Bounds on the width of the lowest band of a planar rotor in the potential −3 cos 2φ + 3 cos 3φ

A planar rotor has H = (n − g)² + V in units of its rotational constant, with V = −3 cos 2φ + 3 cos 3φ and n = −i d/dφ on functions of period 2π. A flux of g quanta threads its ring. V has a local minimum of −6.00 at φ = π; local minima of −2.12 at φ ≈ ±0.804; a local maximum of 0 at φ = 0; local maxima of 4.90 at φ ≈ ±1.94. Bound the width of the lowest band, Δ, which is the ground energy at g = ½ minus that at g = 0.

Bounds, including derived ones, are rounded outwards (lower ones down, upper ones up). The relative width of Δ's interval comes from the printed numbers.

Gauging g away makes ψ periodic at g = 0 and antiperiodic at g = ½. Let E₀ be the lowest periodic level, and E₊ and E₋ the lowest even and odd antiperiodic ones, so that Δ = min(E₊, E₋) − E₀. In z = cos φ, V = 12z³ − 6z² − 9z + 3. Each of these states has the sign of a known function G, so μₜ = ∫zᵗ Gψ dφ are moments of a positive measure (Handy and Bessis). Write (H − E)Gh = GR, with primes for d/dz. Then ∫GRψ = 0 for h = zᵗ is their recursion, and their Hankel minors are nonnegative.
For E₀, with G = 1 and μ₀ = 1:
  R = (z² − 1)h″ + zh′ + (12z³ − 6z² − 9z + 3 − E)h
  12μₜ₊₃ − 6μₜ₊₂ − 9μₜ₊₁ + [(t² + 3) − E]μₜ − t(t − 1)μₜ₋₂ = 0
  μ₃ = (−3 + E + 9μ₁ + 6μ₂)/12
  μ₄ = (−3 + E + μ₁ + 2Eμ₁ + 24μ₂)/24
  μ₅ = (−2 + 2E + 14μ₁ + Eμ₁ + 7μ₂ + 2Eμ₂)/24
  μ₂μ₄ − μ₃² = (−9 + 6E − E² + 54μ₁ − 18Eμ₁ + 18μ₂ − 6Eμ₂ − 81μ₁² − 102μ₁μ₂ + 12Eμ₁μ₂ + 108μ₂²)/144 ≥ 0
For E₊, with G = cos(φ/2) and μ₀ = 1:
  R = (z² − 1)h″ + (2z − 1)h′ + (12z³ − 6z² − 9z + 3.25 − E)h
  12μₜ₊₃ − 6μₜ₊₂ − 9μₜ₊₁ + [0.25(4t² + 4t + 13) − E]μₜ − tμₜ₋₁ − t(t − 1)μₜ₋₂ = 0
  μ₃ = (−13 + 4E + 36μ₁ + 24μ₂)/48
  μ₄ = (−5 + 4E − 6μ₁ + 8Eμ₁ + 96μ₂)/96
  μ₅ = (−6 + 8E + 67μ₁ + 4Eμ₁ + 10μ₂ + 8Eμ₂)/96
For E₋, with G = sin(φ/2) and μ₀ = 1:
  R = (z² − 1)h″ + (2z + 1)h′ + (12z³ − 6z² − 9z + 3.25 − E)h
  12μₜ₊₃ − 6μₜ₊₂ − 9μₜ₊₁ + [0.25(4t² + 4t + 13) − E]μₜ + tμₜ₋₁ − t(t − 1)μₜ₋₂ = 0
  μ₃ = (−13 + 4E + 36μ₁ + 24μ₂)/48
  μ₄ = (−21 + 4E − 6μ₁ + 8Eμ₁ + 96μ₂)/96
  μ₅ = (−14 + 8E + 35μ₁ + 4Eμ₁ + 10μ₂ + 8Eμ₂)/96

An h with R > 0 contradicts this, and so excludes E. For G = 1 and E = −2.05,
  h = z⁷ − z⁶ − 0.4z⁵ − 0.6z⁴ + 1.3z³ − 0.6z² + 0.7z − 0.1
  h′ = 7z⁶ − 6z⁵ − 2z⁴ − 2.4z³ + 3.9z² − 1.2z + 0.7
  h″ = 42z⁵ − 30z⁴ − 8z³ − 7.2z² + 7.8z − 1.2
  R = 12z¹⁰ − 18z⁹ − 7.8z⁸ + 58.25z⁷ − 18.25z⁶ − 63.62z⁵ + 17.67z⁴ + 26.265z³ − 3.93z² − 2.665z + 0.695
R is positive for −1 < z < 1, with minimum 0.035 at z ≈ −0.961. Here h changes sign at z ≈ 0.157. Kept only where h < 0, so that hR < 0, the test function is a trial state of energy below E, so E₀ < −2.05.
For G = sin(φ/2) and E = −2.4,
  h = −z⁵ + z³ + 2z² + 1.2z + 0.63
  h′ = −5z⁴ + 3z² + 4z + 1.2
  h″ = −20z³ + 6z + 4
  R = −12z⁸ + 6z⁷ + 21z⁶ − 17.65z⁵ − 11.6z⁴ + 20.01z³ + 11.72z² + 1.51z + 0.7595
R is positive for −1 < z < 1. As h > 0 too, the local energy E + R/h exceeds E, and E₋ > −2.4 (Barta).
The table has the best bounds found as more moments are used, each with an exactly checked h. Diagonalization guides the search for E.

moments up to | E₀ | E₊ | E₋ | Δ | seconds
z⁴ | [−5.56, 4.34] | [−4.40, 1.70] | [−5.38, 4.91] | ≤ 7.26 | 0.08
z⁶ | [−3.20, 0.05] | [−0.60, 0.67] | [−3.01, −0.56] | ≤ 2.64 | 0.08
z⁸ | [−2.43, −1.70] | [−0.49, −0.30] | [−2.31, −1.90] | ≤ 0.53 | 0.08
z¹⁰ | [−2.166, −2.071] | [−0.3868, −0.3808] | [−2.143, −2.095] | ≤ 0.071 | 0.09
z¹² | [−2.1234, −2.1147] | [−0.3838, −0.3826] | [−2.1200, −2.1160] | ≤ 0.0074 | 0.1
z¹⁶ | [−2.119058, −2.119025] | [−0.3832152, −0.3832127] | [−2.117933, −2.117920] | [0.001092, 0.001138] | 0.2
z²⁰ | [−2.11904188, −2.11904182] | [−0.38321387, −0.38321386] | [−2.11792648, −2.11792645] | [0.00111534, 0.00111543] | 0.3

The last interval for Δ has a width of 8.1×10⁻⁵ times its midpoint. At g = ½ the ground state is odd about φ = 0 in this gauge, and the first excitation energy lies in [1.73471258, 1.73471262].

The same method gives Δ as the moment of inertia is scaled, with V and the unit of energy kept. The factor 3 was not tried, as diagonalization gives too small a Δ there.

factor | Δ
0.5 | [0.0840171, 0.0840242]
1 | [0.00111534, 0.00111543]
2 | [0.0000020595, 0.0000020609]